The C6–C7 π bond order in the trans-stilbene radical cation from energy bounds alone

The trans-stilbene radical cation, C₁₄H₁₂⁺, has the SMILES C(=C/c1ccccc1)\c1ccccc1 when neutral, whose order numbers its heavy atoms. It is held planar, with these (y, z) in Å and their images under (y, z) → (−y, −z): C1 (−0.47, −0.51), C3 (0.20, 1.91), C4 (1.31, 2.81), C5 (1.12, 4.18), C6 (−0.19, 4.69), C7 (−1.30, 3.83), C8 (−1.12, 2.46). Hydrogens lie on the outer bisectors, with C–H = 1.09 Å. Ĥ is the Coulomb Hamiltonian of 7 of its 13 valence π electrons (88 electrons in all are frozen) in 8 orbitals: π₄² π₅² π₆² π₇¹ of Hartree–Fock (ROHF) in 6-31G, and the lowest 4 of the 7 virtual π combinations closest to the STO-3G space. Its rounded integrals define a finite-basis problem, not the continuum one. Energies are in mEh, with totals counted from E(ROHF) = −536.708 Eh. The spin-averaged Fock levels are π₄ −490 (16% each on C3 and C9), π₅ −486, π₆ −486, π₇ −321 (24% each on C1 and C2), π₈ −25 (18% each on C1 and C2), π₉ 92 (14% each on C12 and C6), π₁₀ 94 and π₁₁ 95. Percentages are uncertified weights of orbitals on atoms and, below, of vectors in excitations i → a of the ROHF determinant (only the largest are listed).

ψ is the lowest of 1176 ²Au states (in C₂h), and A is the C6–C7 π bond order, ½(u†v + v†u) summed over spin, for their atomic p_x orbitals u and v, averaged over its C₂h images. Operators are projected on these states. Atomic orbitals are the valence STO-3G functions, projected on all valence π orbitals, inactive ones included, and Löwdin-orthogonalized. Enclose ⟨A⟩ in ψ from the concavity of the lowest energy of Ĥ + λA, using a sharp floor under the second level and these trial states, found anew at each λ in fixed orbitals: Ritz vectors in the Hartree–Fock determinant's Krylov spaces. Bounds are rounded outwards. Widths are taken from the printed bounds; other table entries, intermediate steps and diagnostics use unrounded values.

As exceptions, the worked example's bounds on ⟨A⟩, its δ, each λ* and ratios quoted in the text come from the printed numbers. The Ritz bound U is rounded up, and Temple's L down.

Shell by shell, ROHF gives 0.4250 (frozen electrons) + 2×0.1145 (π₄) − 2×0.0248 (π₅) − 2×0.0009 (π₆) + 0.0192 (π₇) ≈ 0.622. A's spectrum lies between A₋ = −0.12 and A₊ = 0.99. With ψ as a trial state, the lowest ²Au level of Ĥ + λ(A − 0.62) obeys E₀(λ) ≤ E₀(0) + λ(⟨A⟩ − 0.62). So ⟨A⟩ is enclosed by a Ritz bound U ≥ E₀(0) and Temple's L = E − σ²/(β − E) ≤ E₀(±λ), where E and σ are a trial state's mean energy and spread. β is the second level (at λ = 0, 85% π₆ → π₇) rounded down, and is proved by an untimed Cholesky factorization after lifting the lowest state. λ is in mEh.

Krylov 4 (4 functions) has U = −45.51. At λ = 100, L = −46.873 − 16.857²/(56 + 46.873) ≈ −49.64, so ⟨A⟩ ≥ 0.62 + (−49.64 + 45.51)/100 ≈ 0.578. At λ = −100, L = −46.314 − 16.470²/(53 + 46.314) ≈ −49.05, so ⟨A⟩ ≤ 0.62 + (−45.51 + 49.05)/100 ≈ 0.656.
λ | E | σ | β | L | ⟨A⟩
−500 | −69.83 | 38.0 | 32 | −84.03 | ≤ 0.698
−200 | −49.21 | 21.5 | 50 | −53.89 | ≤ 0.662
−100 | −46.31 | 16.5 | 53 | −49.05 | ≤ 0.656
−50 | −45.65 | 14.9 | 55 | −47.85 | ≤ 0.667
−20 | −45.51 | 14.4 | 55 | −47.58 | ≤ 0.724
0 | −45.52 | 14.3 | 55 | −47.56 | –
20 | −45.61 | 14.5 | 56 | −47.68 | ≥ 0.511
50 | −45.92 | 15.0 | 56 | −48.14 | ≥ 0.567
100 | −46.87 | 16.9 | 56 | −49.64 | ≥ 0.578
200 | −50.55 | 22.6 | 55 | −55.38 | ≥ 0.570
500 | −77.30 | 40.4 | 40 | −91.25 | ≥ 0.528

Summed over excited states, the uncertified curvature −E₀″(0) is χ = 2×0.0551²/102 (85% π₆ → π₇) + 2×0.0628²/275 (39% π₅ → π₈) + 2×0.0856²/316 (32% π₇ → π₁₁) + 2×0.0999²/408 (37% π₄ → π₁₀) + … ≈ 0.000256. If the uncertainty δ = U − L(0) = 2.05 and χ stayed constant, ±λ would give a width of 2δ/λ + χλ, which is least, 0.065, at λ* = √(4.10/0.000256) ≈ 130. Of the actual 0.078, rounding aside, about 59% comes from the errors of L, 33% from curvature and the rest from the error of U. Upper bounds E cannot replace L: doing so at λ = ±0.5 would claim [0.617334, 0.617441], and miss the true 0.617280.

For each trial space, trying round λ in a range set by λ*, the excitation gap and A's spread, and with the width in units of 0.00467, the distance from ROHF's 0.62195 to the uncertified true 0.61728:
trial | dimension | ms each | δ | λ* | best λ tried | lower | upper | width
ROHF | 1 | <0.1 | 610 | 2200 | ±500 | A₋ | A₊ | 240
Krylov 2 | 2 | 3 | 38 | 540 | ±500 | 0.39 | 0.85 | 99
Krylov 4 | 4 | 5 | 2.0 | 130 | ±100 | 0.578 | 0.656 | 17
Krylov 6 | 6 | 8 | 0.27 | 46 | ±50 | 0.604 | 0.630 | 5.6
Krylov 8 | 8 | 11 | 0.019 | 12 | ±10 | 0.6140 | 0.6205 | 1.4
Krylov 12 | 12 | 16 | 9.8×10⁻⁵ | 0.88 | ±1 | 0.61705 | 0.61751 | 0.099

From Krylov 4 to Krylov 12, δ shrinks 20000-fold and the width 170-fold. The ROHF value, 0.621945, is first excluded by Krylov 8, and Krylov 12 proves that correlation in this space lowers ⟨A⟩ by 0.00443 to 0.00490. Of the uncertified shift, −0.00467, changes of occupation (chiefly π₄ −0.029, π₅ −0.043, π₆ −0.044, π₁₀ +0.038 and π₁₁ +0.035) supply −0.00570. The other 0.00103 is off-diagonal, A_pq times the density matrix, with its largest terms from π₄–π₈ (2×0.0436×0.0161 ≈ 0.0014), π₇–π₁₁ (2×0.0458×(−0.0128) ≈ −0.0012) and π₉–π₁₁ (2×0.0765×0.00682 ≈ 0.0010).